Bounds on the charge gap of an acyclic C₇H₉ radical in the Hubbard model

The molecule is C₇H₉, with the SMILES [CH2]C(C=C)=CC=C. Its seven carbons, numbered in that order, have one π orbital each, and the six bonds are 1–2–3–4, 5–6–7 and 2–5. The Hamiltonian is H = −t Σ hᵢⱼ + U Σ nᵢ↑nᵢ↓, where hᵢⱼ = Σσ (c†ᵢσ cⱼσ + h.c.) hops along a bond. Here t = 1 and U = 3, so energies are in units of t.

E(N) is the lowest energy of this finite lattice model with N π electrons and any spin. We bound Δ = E(8) + E(6) − 2E(7), the model's ionization energy less its electron affinity.

Bounds are rounded outwards (lower ones down, upper ones up). Differences and percentages come from the printed numbers.

The Hückel levels are ±1.9696, ±1.2856, ±0.6840 and 0, so seven free electrons leave an open shell, with one in the orbital at 0. Atom by atom, the frontier orbital is (0.58, 0, 0, 0, −0.58, 0, 0.58) at 0. The graph is bipartite, so particle–hole symmetry gives E(8) = E(6) + 3.

energy | N = 6 | N = 7 | N = 8 | second difference
free electrons | −7.8784 | −7.8784 | −7.8784 | 0.0000
least interaction energy | 0 | 0 | 3 | 3
best determinant found (upper bounds) | −4.293 | −3.564 | −1.293 | 1.542
Lanczos vector (upper bounds) | −5.103 | −4.233 | −2.103 | 1.260

The Lanczos vectors have spins 0, 1/2 and 0. To prove Δ > 0, lower bounds on E(6) and E(8) must add up to more than 2×(−4.233) = −8.466. For each N we minimize ⟨H⟩ over moments for which ⟨A†B⟩ is a positive semidefinite matrix and ⟨A†(Σnᵢ − N)⟩ = 0, and verify the dual solution in interval arithmetic. For N = 7 every multiplet has a member with total Sᶻ = ½, so that is fixed too. Rung 0 draws A and B from 1, cᵢσ, nᵢ, nᵢ↑nᵢ↓, cᵢ↑cᵢ↓ and the spins Sᵢ, and each later rung adds a family, all together with adjoints, spin-rotated images and i ↔ j.

rung | added | most moments | seconds | E(6) ≥ | E(7) ≥ | E(8) ≥ | Δ ≥ | Δ ≤
0 | – | 182 | 0.2 | −7.879 | −7.879 | −4.879 | −4.292 | 8.552
1 | nᵢ↓cᵢ↑ on the 7 atoms | 245 | 0.2 | −5.639 | −4.601 | −2.639 | 0.188 | 1.996
2 | Sᶻᵢcⱼ↑ + S⁻ᵢcⱼ↓ on the 6 bonds | 431 | 0.7 | −5.300 | −4.364 | −2.300 | 0.866 | 1.522
3 | Sᶻᵢcₖ↑ + S⁻ᵢcₖ↓ on the 6 pairs i, k two bonds apart | 723 | 1.8 | −5.220 | −4.298 | −2.220 | 1.026 | 1.390
4 | c†ⱼ↓cᵢ↑cᵢ↓ on the 6 bonds | 1057 | 4.4 | −5.205 | −4.294 | −2.205 | 1.056 | 1.382
5 | c†c and cc on all 21 pairs (the D, Q and G conditions) | 1685 | 12 | −5.161 | −4.276 | −2.161 | 1.144 | 1.346
6 | nᵢcⱼ↑ on the 6 bonds | 2031 | 20 | −5.141 | −4.264 | −2.141 | 1.184 | 1.322

Rung 1 is the first to prove Δ > 0. By the last, seven electrons are favoured over both 6 and 8 for every chemical potential between −4.233 + 5.141 = 0.908 and −2.141 + 4.233 = 2.092. Rung 2 shows that the determinants' 1.542 is too high. The last brackets on the three energies are 0.038, 0.031 and 0.038 wide, which makes that on Δ 0.138 wide, or 11% of the trial states' |Δ|.

Rung 6 gives these bounds when it is told less about the sector.

rung 6 with | E(6) ≥ | E(7) ≥ | E(8) ≥ | Δ ≥ | Δ ≤
no condition on Sᶻ | −5.141 | −4.283 | −2.141 | 1.184 | 1.360
only ⟨Σnᵢ⟩ = N | −5.141 | −4.284 | −2.141 | 1.184 | 1.362

These are some of the last rung's uncertified moments, with the trial states' in brackets.

moment | N = 6 | N = 7 | N = 8
⟨n₁⟩ | 0.820 (0.809) | 1.000 (1.000) | 1.180 (1.192)
⟨n₂⟩ | 0.855 (0.859) | 1.000 (1.000) | 1.145 (1.141)
⟨n₃⟩ | 0.960 (0.971) | 1.000 (1.000) | 1.040 (1.029)
⟨n₄⟩ | 0.944 (0.954) | 1.000 (1.000) | 1.056 (1.046)
⟨n₅⟩ | 0.738 (0.723) | 1.000 (1.000) | 1.262 (1.277)
⟨n₆⟩ | 0.868 (0.872) | 1.000 (1.000) | 1.132 (1.128)
⟨n₇⟩ | 0.815 (0.812) | 1.000 (1.000) | 1.185 (1.188)
Σ⟨nᵢ↑nᵢ↓⟩ | 0.567 (0.589) | 0.794 (0.806) | 1.567 (1.589)

For other values of U rung 6 gives:

U | E(6) | E(7) | E(8) | Δ ≥ | trial Δ | Δ ≤
1 | [−6.698, −6.695] | [−6.371, −6.367] | [−5.698, −5.695] | 0.338 | 0.344 | 0.352
2 | [−5.803, −5.787] | [−5.178, −5.162] | [−3.803, −3.787] | 0.718 | 0.750 | 0.782
4 | [−4.650, −4.591] | [−3.569, −3.531] | [−0.650, −0.591] | 1.762 | 1.880 | 1.956
8 | [−3.585, −3.485] | [−2.055, −2.024] | [4.415, 4.515] | 4.878 | 5.078 | 5.140
16 | [−2.836, −2.762] | [−1.070, −1.055] | [13.164, 13.238] | 12.438 | 12.586 | 12.616